Casimir inequalities for the spin-(½, 3/2) Heisenberg cross-coupled ladder

Each cell n ∈ ℤ has spins aₙ and bₙ of lengths ½ and 3/2 (ħ = 1), and

H = Σₙ [2 (aₙ·aₙ₊₁ + bₙ·bₙ₊₁) − 4 aₙ·bₙ + 3 (aₙ·bₙ₊₁ + bₙ·aₙ₊₁)].

Bound the ground-state energy per cell, e, in exact rationals by adding angular momenta.

Bounds and percentage ranges are rounded outwards (lower ends down, upper ends up). The gap and percentages come from the printed bounds.

Averaged over n, let x = ⟨aₙ·aₙ₊₁⟩, y = ⟨bₙ·bₙ₊₁⟩, z = ⟨aₙ·bₙ⟩ and u = ⟨aₙ·bₙ₊₁ + bₙ·aₙ₊₁⟩/2, so that e = 2x + 2y − 4z + 6u. A block here is two groups of spins, with one coupling inside each and one between them. The pairs in a group of total length A add up to [A(A + 1) − Σs(s + 1)]/2, and groups of lengths A ≥ B have a scalar product in [−B(A + 1), AB]. A block's lowest level, averaged over its images under the lattice's symmetries, is a linear inequality on the means, and a linear program combines these.

Single bonds give x ≥ −3/4, y ≥ −15/4, z ≤ 3/4 and u ≥ −5/4, so e ≥ −3/2 − 15/2 − 3 − 15/2 = −39/2 = −19.5.

Blocks of three spins:
- a₂·(a₁ + a₃) ≥ −½×(1 + 1), so x ≥ −1/2 (the last optimum had −3/4).
- b₂·(b₁ + b₃) ≥ −3/2×(3 + 1), so y ≥ −3 (was −15/4).
- a₂·(b₁ + b₃) ≥ −½×(3 + 1), so u ≥ −1 (was −5/4).
Then e = 2x + 2y − 4z + 6u ≥ −1 − 6 − 3 − 6 = −16. An optimal point is x = −1/2, y = −3, z = 3/4, u = −1.

Blocks of four spins:
- a₂·(b₁ + a₃ + b₃) ≥ −½×(7/2 + 1), so x + 2u ≥ −9/4 (was −5/2).
- b₂·(b₁ + a₃ + b₃) ≥ −3/2×(7/2 + 1), so 2y + u ≥ −27/4 (was −7).
Then e = 2(x + 2u) + (2y + u) − 4z + u ≥ −9/2 − 27/4 − 3 − 1 = −61/4 = −15.25. An optimal point is x = −1/4, y = −23/8, z = 3/4, u = −1.

Blocks of five spins:
- b₂·(a₁ + b₁ + a₃ + b₃) ≥ −3/2×(4 + 1), so y + u ≥ −15/4 (was −31/8).
Then e = 2(x + 2u) + 2(y + u) − 4z ≥ −9/2 − 15/2 − 3 = −15. An optimal point is x = −1/4, y = −11/4, z = 3/4, u = −1. Such blocks of six gain nothing in x, y, z and u alone.

All two-group blocks of up to six among seven consecutive spins (ordered a₁, b₁, a₂, …), with 10 unknowns, stay at −15.

From above, take products of blocks in which two groups at full length are coupled to their least total spin. The projection theorem gives the moments, and a bond between blocks has their product. Periods of 1, 2, 3 and 4 cells were searched.
- Single spins, repeated every two cells: point a₁, b₁ up and a₂, b₂ down. Then x = −1/4, y = −9/4, z = 3/4 and u = −3/4, so e ≤ −25/2 = −12.5.
- Pairs: nothing lower was found.
- Up to four spins: nothing lower was found.

Numerically, weighted clusters of 9 spins certify e ≥ −14.815 (1 s for the best cluster tried), and a matrix-product state of bond dimension 32 certifies e ≤ −14.324 (1 s). The gap between the rational bounds −15 and −25/2 is 2.50, about 17% of |e| ≈ 14.324. By the numerical bounds, the rational lower bound's own error is 7 to 28% of that gap.

The matrix-product state has x = −0.281, y = −2.652, z = 0.748 and u = −0.911 (uncertified). Its excess over −15, which includes its own error, is the sum of each inequality's slack times its multiplier:

inequality | slack | multiplier | product
x + 2u ≥ −9/4 | 0.147 | 2 | 0.294
y + u ≥ −15/4 | 0.187 | 2 | 0.374
z ≤ 3/4 | 0.002 | 4 | 0.008

These products, from the rounded means, add up to 0.676.

With coupling J on the u bonds, e = 2x + 2y − 4z + 2Ju. Other blocks then matter too:
- a₂·(a₁ + b₁ + a₃ + b₃) ≥ −½×(4 + 1), so x + u ≥ −5/4.
- a₂·(a₁ + b₁ + a₃) ≥ −½×(5/2 + 1), so 2x + u ≥ −7/4.

J | optimal x, y, z, u | e ≥
0 to 2 | −1/2, −3, 3/4, −3/4 | −10 − (3/2)J
2 to 16 | −1/4, −11/4, 3/4, −1 | −9 − 2J